Bazley's bounds for two particles on a 3-sphere, with inverse-quartic repulsion

Two spin-½ fermions on the surface of a 3-sphere in ℝ⁴ have H = −½(∇₁² + ∇₂²) + V, with V = 20/r⁴ along the chord r, for unit radius. E is the lowest level of symmetry ¹S, whose states are functions of r alone.

Bounds are rounded outwards (lower ones down, upper ones up). Gaps come from the printed numbers.

Write the state as f(r) times the free state with orbital momenta 0 and 0. On f, H = K + V, and means ⟨…⟩ have the weight r²(4 − r²)^(1/2) on [0, 2]. Here Krᵏ = ¼k(k + 4) rᵏ − k(k + 1) rᵏ⁻², so Kr² = −6 + 3r². ⟨Krᵏ⟩ = 0 gives ⟨r²⟩ = 2, ⟨r⁴⟩ = 5, ⟨r⁶⟩ = 14 and ⟨r⁸⟩ = 42.

K has eigenfunctions f₀ = 1 and f₁ = 1 − (1/2)r², at 0 and 3, and ⟨f₁²⟩ = ⟨1 − r² + (1/4)r⁴⟩ = 1 − 2 + 5/4 = 1/4. If P projects on the first n, Schwarz's inequality gives Bazley's V ≥ P(PV⁻¹P)⁻¹P. K plus this smaller operator is an n × n matrix with all other levels untouched, so its levels are lower bounds. V⁻¹ = r⁴/20 needs
⟨f₀|r⁴|f₀⟩ = ⟨r⁴⟩ = 5
⟨f₀|r⁴|f₁⟩ = ⟨r⁴ − (1/2)r⁶⟩ = 5 − 7 = −2
⟨f₁|r⁴|f₁⟩ = ⟨r⁴ − r⁶ + (1/4)r⁸⟩ = 5 − 14 + 21/2 = 3/2.
Normalized, V⁻¹ ≈ [[0.2500, −0.2000], [−0.2000, 0.3000]], which is inverted before rounding.
n = 1 gives the level 20/5 ≈ 4.000, but f₁ stays at 3, so only E ≥ 3.
For n = 2, inverting and adding K gives [[8.571, 5.714], [5.714, 10.143]], with lowest eigenvalue 9.357 − √(0.786² + 5.714²) ≈ 3.589 < 8, so E ≥ 3.589.

Against the weight's r², ⟨r⁻⁴⟩ diverges, so first-order theory gives no upper bound. Here are the bounds on E, with gaps relative to V's shift of this level, about 3.70.
n | lower | below the final upper bound
1 | 3.000 | 19%
2 | 3.589 | 2.9%
4 | 3.6941 | 0.034%
8 | 3.695327 | 0.00074%
16 | 3.695354217 | 7.9×10⁻⁷%
32 | 3.6953542448 | 3.8×10⁻⁸%
Inner projections and Rayleigh–Ritz on 16 powers of r, odd ones included and the trial ones starting at r (0.12 s), give 3.6953542435 ≤ E ≤ 3.6953542462. Altogether 3.6953542448 ≤ E ≤ 3.6953542462.